Ising model on the compressed body-centred tetragonal lattice, with J₁, J₂, J₄ and J₅

The infinite compressed body-centred tetragonal lattice consists of the integer points (x, y, z) with all three coordinates even or all odd, with metric R² = 2x² + 2y² + z². Each site has a spin σ = ±1, and H = Σ J σᵢσⱼ, counting each pair once, with couplings labelled by symmetry class.

class | R² | example | pairs per site
1 | 4 | (0,0,0) to (0,0,2) | 1
2 | 5 | (0,0,0) to (1,1,1) | 4
4 | 12 | (0,0,0) to (2,0,2) | 4
5 | 13 | (0,0,0) to (1,1,3) | 4

Bound the ground-state energy per site, E₀, for (J₁, J₂, J₄, J₅) = (3, 1, 2, 3), (3, 1, 1, −1), (4, −2, −1, 1), (3, 2, 1, 1) and (5, −3, −1, −1).

With spatial averages C = ⟨σᵢσⱼ⟩, the energy per site is E = J₁C₁ + 4J₂C₂ + 4J₄C₄ + 4J₅C₅. An inequality that holds in every state of a small cluster can be averaged over all the cluster's symmetry images. That makes it a linear constraint on these moments in any configuration, periodic or not. Below, a, b, c, … are the values on a cluster's sites, in order, and brackets give the classes of their pairs. Each step adds a constraint that the last optimum violates, and minimizes E again. The steps were picked from a wider search, with the final certificate known.

For (3, 1, 2, 3), E = 3C₁ + 4C₂ + 8C₄ + 12C₅. Term by term, E ≥ −27 at the moments (C₁, C₂, C₄, C₅) = (−1, −1, −1, −1).
On the triangle a (0,0,−2), b (2,0,0), c (1,1,1) [bc in class 2; ab in 4; ac in 5], ⟨(a+b+c)²⟩ = 3 + 2C₂ + 2C₄ + 2C₅ ≥ 1, as the sum is odd, so L₁ = 1 + C₂ + C₄ + C₅ ≥ 0. It was −2 at the last optimum; now linear programming gives E ≥ −19 at (−1, 1, −1, −1).
On the triangle a (0,0,0), b (1,1,1), c (2,0,2) [ab, bc in 2; ac in 4], (a−b+c)² ≥ 1 gives L₂ = 1 − 2C₂ + C₄ ≥ 0. It was −2; now E ≥ −49/3 at (−1, 1/3, −1/3, −1).
On (0,0,−2), (0,0,0), (1,1,1) [ab in 1; bc in 2; ac in 5], (a+b+c)² ≥ 1 gives L₃ = 1 + C₁ + C₂ + C₅ ≥ 0. It was −2/3; now E ≥ −43/3 at (−1/3, 1/3, −1/3, −1).
The certificate is E + 43/3 = (17/3)L₁ + (7/3)L₂ + 3L₃ + (10/3)(1 + C₅), in which no term is negative. From above, a search of periodic cells suggests σ = −1 only where z ≡ 0, 1, 2 mod 6 (6-site cell). Per cell 4 of 6, 8 of 24, 16 of 24 and 24 of 24 pairs are antiparallel, which matches the optimum, so E₀ = −43/3.
Relative to the ordering energy (a uniformly random configuration’s energy minus this one’s), 43/3, the gap went 88%, 33%, 14%, 0, and dropping one constraint reopens it to 47% (L₁), 33% (L₂) or 14% (L₃). For general couplings the multipliers are (4J₂ + 8J₄ − J₁)/3 on L₁, (J₁ − 4J₂ + 4J₄)/3 on L₂, J₁ on L₃ and (12J₅ − 2J₁ − 4J₂ − 8J₄)/3 on (1 + C₅). Varying J₅ alone, the proof holds for J₅ ≥ 13/6. Below 13/6 the structure is beaten by σ = −1 only where z ≡ 0, 1 mod 4 (4-site cell), with moments (−1, 0, −1, 0).

For (3, 1, 1, −1), E = 3C₁ + 4C₂ + 4C₄ − 4C₅. With L₁ to L₃, E ≥ −15 at (−1, −1, −1, 1).
On the sites of L₂, (a+b+c)² ≥ 1 gives L₄ = 1 + 2C₂ + C₄ ≥ 0. It was −2; now E ≥ −11 at (−1, 0, −1, 1).
On the sites of L₃, (a+b−c)² ≥ 1 gives L₅ = 1 + C₁ − C₂ − C₅ ≥ 0. It was −1; now E ≥ −8 at (0, 0, −1, 1).
On the sites of L₁, (a+b−c)² ≥ 1 gives L₆ = 1 − C₂ + C₄ − C₅ ≥ 0. It was −1; now E ≥ −23/3 at (−1/3, −1/3, −1/3, 1).
The certificate is E + 23/3 = (11/3)L₄ + 3L₅ + (1/3)L₆ + (2/3)(1 − C₅). Take σ = −1 only where z ≡ 0 mod 3 (3-site cell). Per cell 2 of 3, 8 of 12, 8 of 12 and 0 of 12 pairs are antiparallel, which matches the optimum, so E₀ = −23/3.
Relative to the ordering energy, 23/3, the gap went 96%, 43%, 4.3%, 0, and dropping one constraint reopens it to 96% (L₄), 26% (L₅) or 4.3% (L₆). As C₁ = −1/3 + (1/3)L₄ + L₅ − (1/3)L₆ − (2/3)(1 − C₅), any configuration within ε of E₀ has −1/3 − ε ≤ C₁ ≤ −1/3 + (1/3)ε.

For (4, −2, −1, 1), E = 4C₁ − 8C₂ − 4C₄ + 4C₅. With L₁ to L₆, E ≥ −20 at (−1, 1, 1, −1).
On the sites of L₁, (a−b+c)² ≥ 1 gives L₇ = 1 − C₂ − C₄ + C₅ ≥ 0. It was −2; now E ≥ −10 at (−1, 1/2, 0, −1/2).
On (0,0,0), (1,1,1), (0,0,2) [ac in 1; ab, bc in 2], (a−b+c)² ≥ 1 gives L₈ = 1 + C₁ − 2C₂ ≥ 0. It was −1; now E ≥ −8 at (−1, 0, 1, 0).
The certificate is E + 8 = 4L₇ + 2L₈ + 2(1 + C₁). Take σ = −1 only where x + y + z ≡ 0, 1 mod 4 (4-site cell). Per cell 4 of 4, 8 of 16, 0 of 16 and 8 of 16 pairs are antiparallel, which matches the optimum, so E₀ = −8.
Relative to the ordering energy, 8, the gap went 150%, 25%, 0, and dropping one constraint reopens it to 50% (L₇) or 25% (L₈). The simpler choice of σ = +1 everywhere has moments (1, 1, 1, 1), so the certificate's nonzero term is 1 + C₁ = 2, and it lies 2·2 = 4 above the lower bound.

For (3, 2, 1, 1), E = 3C₁ + 8C₂ + 4C₄ + 4C₅. With L₁ to L₈, E ≥ −7 at (−1, 0, −1, 0).
The certificate is E + 7 = 2L₁ + 2L₃ + 2L₄ + (1 + C₁). Take σ = −1 only where z ≡ 0, 1 mod 4 (4-site cell). Per cell 4 of 4, 8 of 16, 16 of 16 and 8 of 16 pairs are antiparallel, which matches the optimum, so E₀ = −7.
Relative to the ordering energy, 7, dropping one constraint reopens the gap to 14% (L₁), 57% (L₃) or 57% (L₄). For general couplings the multipliers are 4J₄ + 2J₅ − 2J₂ on L₁, 2J₂ − 4J₄ + 2J₅ on L₃, 2J₂ − 2J₅ on L₄ and J₁ − 2J₂ + 4J₄ − 2J₅ on (1 + C₁). Varying J₂ alone, the proof holds for 1 ≤ J₂ ≤ 5/2. Above 5/2 the structure is beaten by σ = −1 only where x ≡ 0 mod 2 (2-site cell), with moments (1, −1, 1, −1).

For (5, −3, −1, −1), E = 5C₁ − 12C₂ − 4C₄ − 4C₅. With L₁ to L₈, E ≥ −15 at (1, 1, 1, 1).
The certificate is E + 15 = 5L₅ + L₇ + 6(1 − C₂) + 3(1 − C₄). Take σ = +1 everywhere. Per cell 0 of 1, 0 of 4, 0 of 4 and 0 of 4 pairs are antiparallel, which matches the optimum, so E₀ = −15.
For general couplings the multipliers are J₁ on L₅, J₁ + 4J₅ on L₇, −2J₁ − 4J₂ − 4J₅ on (1 − C₂) and −J₁ − 4J₄ − 4J₅ on (1 − C₄). Varying J₄ alone, the proof holds for J₄ ≤ −1/4.

The searches whose results were kept took 1 s.